Nucleation of superconductivity in a film in a uniform magnetic field

The linearized Ginzburg–Landau operator H = −∂²/∂x² + (−i∂/∂y − A(x))² acts in the continuum strip, with ∂ψ/∂x = 0 at x = 0 and ∂ψ/∂x = 0 at x = 3. The field B = A′ is 1 for 0 < x < 3, and A(0) = 0. Enclose E, the bottom of the spectrum.

Bounds are rounded outwards (lower ones down, upper ones up), and the least values of G and the parabolas' minima are rounded down. Gaps come from the printed numbers.

Here A = x. For ψ = e^(iky)f(x), the potential for f is (A − k)², with lowest level E(k).

From above, take f = 63 − 4x − 4x² on 0 < x < 3.
x | ∫f² | ∫f′² | ∫Af² | ∫A²f²
0 to 3 | 33363/5 | 912 | 69417/10 | 373977/35
The best k is ⟨A⟩ ≈ 1.04033, with energy 0.1367 + 1.6013 − 1.0823, so E ≤ 0.656.

At k = 0.8, for any continuous F, expanding ∫(f′ + Ff)² ≥ 0 bounds E(k) by the least of G = F′ − F² + (A − 0.8)².
x | F | G | least
0 to 0.25 | 0.16x | 0.8 − 1.6x + 0.9744x² | 0.460
0.25 to 0.5 | −0.06 + 0.4x | 1.0364 − 1.552x + 0.84x² | 0.470
0.5 to 0.75 | −0.12 + 0.52x | 1.1456 − 1.4752x + 0.7296x² | 0.449
0.75 to 1 | −0.18 + 0.6x | 1.2076 − 1.384x + 0.64x² | 0.463
1 to 1.25 | −0.18 + 0.6x | 1.2076 − 1.384x + 0.64x² | 0.459
1.25 to 1.5 | −0.18 + 0.6x | 1.2076 − 1.384x + 0.64x² | 0.477
1.5 to 1.75 | 0.48x | 1.12 − 1.6x + 0.7696x² | 0.451
1.75 to 2 | 0.35 + 0.28x | 0.7975 − 1.796x + 0.9216x² | 0.476
2 to 2.25 | 1.23 − 0.16x | −1.0329 − 1.2064x + 0.9744x² | 0.451
2.25 to 2.5 | 2.85 − 0.88x | −8.3625 + 3.416x + 0.2256x² | 0.465
2.5 to 2.75 | 5.65 − 2x | −33.2825 + 21x − 3x² | 0.467
2.75 to 3 | 9.28 − 3.32x | −88.7984 + 60.0192x − 10.0224x² | 0.460
The boundary terms have the right sign, as F(0) = 0 ≥ 0 and F(3) = −0.68 ≤ 0, so E(0.8) ≥ 0.449, against an uncertified estimate of 0.578.

A ranges from 0 to 3, and beyond those k the potential only rises. In between, E(k) − k² is a minimum of functions linear in k, so it's concave and lies above its chords. Fine step potentials bound E(k) at each node:
k | E(k) ≥ | parabola below E back to the last node (rounded) | its minimum
0 | 0.999 | – | –
0.7 | 0.583 | k² − 1.2943k + 0.9990 | 0.580 at 0.65
0.81 | 0.577 | k² − 1.5645k + 1.1882 | 0.576 at 0.78
0.9 | 0.581 | k² − 1.6656k + 1.2700 | 0.576 at 0.833
1.1 | 0.608 | k² − 1.8650k + 1.4495 | 0.579 at 0.93
1.5 | 0.658 | k² − 2.4750k + 2.1205 | 0.589 at 1.24
1.9 | 0.608 | k² − 3.5250k + 3.6955 | 0.589 at 1.76
2.1 | 0.581 | k² − 4.1350k + 4.8545 | 0.579 at 2.07
2.19 | 0.577 | k² − 4.3344k + 5.2733 | 0.576 at 2.167
2.3 | 0.583 | k² − 4.4355k + 5.4945 | 0.576 at 2.22
3 | 0.999 | k² − 4.7057k + 6.1161 | 0.580 at 2.35
The weakest stretch, 0.7 to 0.81, gives E ≥ 0.576.

Finite elements at k = 0.809 give E ≤ 0.577991. Adding nodes where the bound is weakest, with each E(k) bounded to five places:
nodes | weakest k | lower | gap/max abs(B) | seconds
2 | 1.50 | −1.3 | 1.9 | 0.06
4 | 2.14 | 0.25 | 0.33 | 0.1
7 | 0.68 | 0.534 | 0.044 | 0.2
11 | 0.78 | 0.57716 | 8.3e-4 | 0.3
16 | 2.20 | 0.57786 | 1.3e-4 | 0.4
17 | 0.81 | 0.577905 | 8.6e-5 | 0.4
With 17 nodes, the parabolas stay above the unrounded upper bound outside [0.78, 0.83] and [2.17, 2.22], so any minimizing k lies there.

At k = 0.809, ⟨x⟩ ≈ 0.81, ⟨(A − k)²⟩ ≈ 0.330 and E″ ≈ 0.95 (uncertified). The commutator bound H ≥ B ≥ 1 is false here, as it omits a boundary term.